Energy bounds for the spin-½ Heisenberg chain with random bonds

An infinite chain has spins Sₙ of length ½ (ħ = 1). A bond of type A adds 0.5 Sₙ·Sₙ₊₁ to H, and one of type B adds Sₙ·Sₙ₊₁. Each bond is independently A with probability 1/4. Bound the ground-state energy per site, e.

Bounds are rounded outwards (lower ones down, upper ones up). Gaps and percentages come from the printed numbers.

Share each term equally among the windows of three spins that hold it. H is the sum of the windows' operators, so e is at least the mean of their lowest levels.

bonds | frequency | operator | lowest level
AA | 1/16 | 0.25 S₁·S₂ + 0.25 S₂·S₃ | −0.25
AB | 3/16 | 0.25 S₁·S₂ + 0.5 S₂·S₃ | −(3 + 2√3)/16 ≈ −0.4040
BA | 3/16 | 0.5 S₁·S₂ + 0.25 S₂·S₃ | −(3 + 2√3)/16 ≈ −0.4040
BB | 9/16 | 0.5 S₁·S₂ + 0.5 S₂·S₃ | −0.5

So e ≥ −0.4484.

On four spins equal shares give −0.4756. Shares may depend on the word, if they still add up along the chain. These optimized and rounded ones do better:

bonds | frequency | operator | lowest level
AAA | 1/64 | 0.1 S₁·S₂ + 0.3 S₂·S₃ + 0.1 S₃·S₄ | −(5 + 2√7)/40 ≈ −0.2573
AAB | 3/64 | 0.1 S₁·S₂ + 0.25 S₂·S₃ + 0.2 S₃·S₄ | −(11 + 2√31)/80 ≈ −0.2767
ABA | 3/64 | 0.15 S₁·S₂ + 0.6 S₂·S₃ + 0.15 S₃·S₄ | −(9 + 6√3)/40 ≈ −0.4848
ABB | 9/64 | 0.15 S₁·S₂ + 0.55 S₂·S₃ + 0.25 S₃·S₄ | −(19 + 2√97)/80 ≈ −0.4837
BAA | 3/64 | 0.2 S₁·S₂ + 0.25 S₂·S₃ + 0.1 S₃·S₄ | −(11 + 2√31)/80 ≈ −0.2767
BAB | 9/64 | 0.2 S₁·S₂ + 0.2 S₂·S₃ + 0.2 S₃·S₄ | −(3 + 2√3)/20 ≈ −0.3232
BBA | 9/64 | 0.25 S₁·S₂ + 0.55 S₂·S₃ + 0.15 S₃·S₄ | −(19 + 2√97)/80 ≈ −0.4837
BBB | 27/64 | 0.25 S₁·S₂ + 0.5 S₂·S₃ + 0.25 S₃·S₄ | −0.5

So e ≥ −0.4452.

From above, cut the chain into blocks in symmetrized ground states, so that cut bonds average to zero. For example, open blocks have ground energies −0.375 for A, −0.750 for B, −0.808 for AAA, −1.161 for AAB, −1.000 for ABA, −1.286 for ABB, −1.526 for BAB and −1.616 for BBB. Cuts chosen from left to right, each after seeing the bonds of the longest allowed block and the next bond, give e ≤ −0.332 for blocks of up to 2 spins, −0.366 for 4, −0.379 for 6, −0.385 for 8 and −0.389 for 10.

In the optimized lower bounds below, each window may pass to the next any operator on their common spins, which can beat the shares printed above. A gap is the distance to −0.389, as a fraction of |e| ≈ 0.389.

spins | words | equal shares | gap | optimized | gap | time
3 | 4 | −0.4484 | 15% | −0.4484 | 15% | 0.1 s
4 | 8 | −0.4756 | 22% | −0.445 | 14% | 0.3 s
5 | 16 | −0.432 | 11% | −0.418 | 7.5% | 1 s
6 | 32 | −0.443 | 14% | −0.417 | 7.2% | 5 s
7 | 64 | −0.424 | 9.0% | −0.409 | 5.1% | 27 s

Hence −0.409 ≤ e ≤ −0.389. The lower bound comes from the optimized windows of seven spins in this table, by a separate certificate that is not printed. As an uncertified estimate, a matrix-product state on a typical sample of 1500 bonds has −0.398 per site, which suggests that roughly 45% of this gap is the upper bound's.